4-state Potts model on the body-centred tetragonal lattice, with J₁, J₂, J₃ and J₄

The infinite body-centred tetragonal lattice consists of the integer points (x, y, z) with all three coordinates even or all odd, with metric R² = x² + y² + 3z². Each site has one of 4 colours s, and H = Σ J δ(sᵢ, sⱼ), counting each pair once, with couplings labelled by symmetry class.

class | R² | example | pairs per site
1 | 4 | (0,0,0) to (2,0,0) | 2
2 | 5 | (0,0,0) to (1,1,1) | 4
3 | 8 | (0,0,0) to (2,2,0) | 2
4 | 12 | (0,0,0) to (0,0,2) | 1

Bound the ground-state energy per site, E₀, for (J₁, J₂, J₃, J₄) = (3, −1, 1, 1), (5, −1, 3, −3), (8, 7, 5, 2) and (−12, −2, 11, 13).

With spatial averages P = ⟨δ(sᵢ, sⱼ)⟩, the energy per site is E = 2J₁P₁ + 4J₂P₂ + 2J₃P₃ + J₄P₄. An inequality that holds in every state of a small cluster can be averaged over all the cluster's symmetry images. That makes it a linear constraint on these moments in any configuration, periodic or not. Below, a, b, c, … are the values on a cluster's sites, in order, and brackets give the classes of their pairs. Each step adds a constraint that the last optimum violates, and minimizes E again. The steps were picked from a wider search, with the final certificate known.

For (3, −1, 1, 1), E = 6P₁ − 4P₂ + 2P₃ + P₄. Term by term, E ≥ −4 at the moments (P₁, P₂, P₃, P₄) = (0, 1, 0, 0).
On the triangle a (0,0,0), b (2,2,0), c (1,1,1) [ac, bc in class 2; ab in 3], weights 1, 1, −1 give ⟨Σ N²⟩ = 3 − 4P₂ + 2P₃ ≥ 1, or L₁ = 1 − 2P₂ + P₃ ≥ 0. Here N is the total weight of the sites of one colour, and 4 integers with a given sum have the least Σ N² when as equal as possible. It was −1 at the last optimum; now linear programming gives E ≥ −2 at (0, 1, 1, 0).
On the triangle a (0,0,0), b (1,1,1), c (0,0,2) [ab, bc in 2; ac in 4], weights 1, −1, 1 give ⟨Σ N²⟩ = 3 − 4P₂ + 2P₄ ≥ 1, or L₂ = 1 − 2P₂ + P₄ ≥ 0. It was −1, but (0, 1/2, 0, 0) still reaches −2.
On the tetrahedron a (0,0,0), b (2,0,0), c (0,2,0), d (1,1,1) [ab, ac in 1; ad, bd, cd in 2; bc in 3], weights 1, 1, 1, −1 give ⟨Σ N²⟩ = 4 + 4P₁ − 6P₂ + 2P₃ ≥ 1+1, or L₃ = 1 + 2P₁ − 3P₂ + P₃ ≥ 0. It was −1/2; now E ≥ −4/3 at (0, 1/3, 0, 0).
On a (0,0,0), b (2,0,0), c (0,2,0), d (2,2,0), e (1,1,1) [ab, ac, bd, cd in 1; ae, be, ce, de in 2; ad, bc in 3], weights 1, 1, 1, 1, −1 give ⟨Σ N²⟩ = 5 + 8P₁ − 8P₂ + 4P₃ ≥ 1+1+1, or L₄ = 1 + 4P₁ − 4P₂ + 2P₃ ≥ 0. It was −1/3; now E ≥ −1 at (0, 1/2, 1/2, 0).
The certificate is E + 1 = L₄ + 2P₁ + P₄, in which no term is negative. From above, a search of periodic cells suggests colour 1 at (0,0,0); colour 2 at (0,2,0); colour 3 at (2,0,0); otherwise colour 4, with periods (1,1,1), (3,−1,−1), (−1,3,−1) (4-site cell). Per cell 0 of 8, 4 of 16, 0 of 8 and 0 of 4 pairs are alike, and the moments are (0, 1/4, 0, 0), so E₀ = −1.
Relative to the ordering energy (a uniformly random configuration’s energy minus this one’s), 5/4 + 1 = 9/4, the gap went 133%, 44%, 44%, 15%, 0, and dropping one constraint reopens it to 15% (L₄). The simpler choice of colour 1 where x − y ≡ 0 mod 3; colour 2 for 2; otherwise colour 3 (3-site cell) has moments (0, 1/2, 1/2, 1), so the certificate's nonzero term is P₄ = 1, and it lies 1 above the lower bound.

For (5, −1, 3, −3), E = 10P₁ − 4P₂ + 6P₃ − 3P₄. With L₁ to L₄, E ≥ −4 at (0, 1/4, 0, 1).
The certificate is E + 4 = L₄ + 6P₁ + 4P₃ + 3(1 − P₄). Take colour 1 at (0,0,0), (1,3,1); colour 2 at (2,0,0), (3,1,1); colour 3 at (0,2,0), (1,1,1); otherwise colour 4, with periods (0,0,2), (4,0,0), (0,4,0) (8-site cell). Per cell 0 of 16, 8 of 32, 0 of 16 and 8 of 8 pairs are alike, which matches the optimum, so E₀ = −4.
Relative to the ordering energy, 9/4 + 4 = 25/4, dropping one constraint reopens the gap to 5.3% (L₄). For general couplings the multipliers are −J₂ on L₄, 2J₁ + 4J₂ on P₁, 2J₂ + 2J₃ on P₃ and −J₄ on (1 − P₄). Varying J₄ alone, the proof holds for J₄ ≤ 0. Above 0 the structure is beaten by colour 1 at (0,0,0); colour 2 at (0,2,0); colour 3 at (2,0,0); otherwise colour 4, with periods (1,1,1), (3,−1,−1), (−1,3,−1) (4-site cell), with moments (0, 1/4, 0, 0).

For (8, 7, 5, 2), E = 16P₁ + 28P₂ + 10P₃ + 2P₄. With L₁ to L₄, E ≥ 0 at (0, 0, 0, 0).
On the sites of L₄, unit weights give ⟨Σ N²⟩ = 5 + 8P₁ + 8P₂ + 4P₃ ≥ 4+1+1+1, or L₅ = −1 + 4P₁ + 4P₂ + 2P₃ ≥ 0. It was −1; now E ≥ 4 at (1/4, 0, 0, 0).
On a (1,1,−1), b (0,0,0), c (2,0,0), d (0,2,0), e (1,1,1) [bc, bd in 1; ab, ac, ad, be, ce, de in 2; cd in 3; ae in 4], unit weights give ⟨Σ N²⟩ = 5 + 4P₁ + 12P₂ + 2P₃ + 2P₄ ≥ 4+1+1+1, or L₆ = −1 + 2P₁ + 6P₂ + P₃ + P₄ ≥ 0. It was −1/2; now E ≥ 5 at (1/4, 0, 0, 1/2).
On the octahedron a (1,1,−1), b (0,0,0), c (2,0,0), d (0,2,0), e (2,2,0), f (1,1,1) [bc, bd, ce, de in 1; ab, ac, ad, ae, bf, cf, df, ef in 2; be, cd in 3; af in 4], unit weights give ⟨Σ N²⟩ = 6 + 8P₁ + 16P₂ + 4P₃ + 2P₄ ≥ 4+4+1+1, or L₇ = −2 + 4P₁ + 8P₂ + 2P₃ + P₄ ≥ 0. It was −1/2; now E ≥ 6 at (1/4, 0, 0, 1).
The certificate is E − 6 = L₅ + 3L₇ + 2P₃ + (1 − P₄). Take colour 1 where 3x − y ≡ 0, 6 mod 16; colour 2 for 8, 14; colour 3 for 2, 12; otherwise colour 4 (8-site cell). Per cell 4 of 16, 0 of 32, 0 of 16 and 8 of 8 pairs are alike, which matches the optimum, so E₀ = 6.
Relative to the ordering energy, 14 − 6 = 8, the gap went 75%, 25%, 13%, 0, and dropping one constraint reopens it to 6.3% (L₅) or 13% (L₇). For general couplings the multipliers are J₁ − J₂ on L₅, (2J₂ − J₁)/2 on L₇, 2J₃ − J₁ on P₃ and (2J₂ − J₁ − 2J₄)/2 on (1 − P₄). Varying J₂ alone, the proof holds for 6 ≤ J₂ ≤ 8. Below 6 the structure is beaten by colour 1 at (0,0,0); colour 2 at (0,2,0); colour 3 at (2,0,0); otherwise colour 4, with periods (1,1,1), (3,−1,−1), (−1,3,−1) (4-site cell), with moments (0, 1/4, 0, 0).

For (−12, −2, 11, 13), E = −24P₁ − 8P₂ + 22P₃ + 13P₄. With L₁ to L₇, E ≥ −28 at (1, 1/2, 0, 0).
On (0,0,0), (2,0,0), (0,2,0) [ab, ac in 1; bc in 3], weights −1, 1, 1 give ⟨Σ N²⟩ = 3 − 4P₁ + 2P₃ ≥ 1, or L₈ = 1 − 2P₁ + P₃ ≥ 0. It was −1; now E ≥ −16 at (1/2, 1/2, 0, 0).
The certificate is E + 16 = 4L₁ + 12L₈ + 6P₃ + 13P₄. Take colour 1 where x − z ≡ 0 mod 4; otherwise colour 2 (2-site cell). Per cell 2 of 4, 4 of 8, 0 of 4 and 0 of 2 pairs are alike, which matches the optimum, so E₀ = −16.
Relative to the ordering energy, 3/4 + 16 = 67/4, the gap went 72%, 0, and dropping one constraint reopens it to 72% (L₈). Dropping just L₁ costs nothing. As P₂ = 1/2 − (1/2)L₁ + (1/2)P₃, any configuration within ε of E₀ has 1/2 − (1/8)ε ≤ P₂ ≤ 1/2 + (1/12)ε.

The searches whose results were kept took 0.3 s.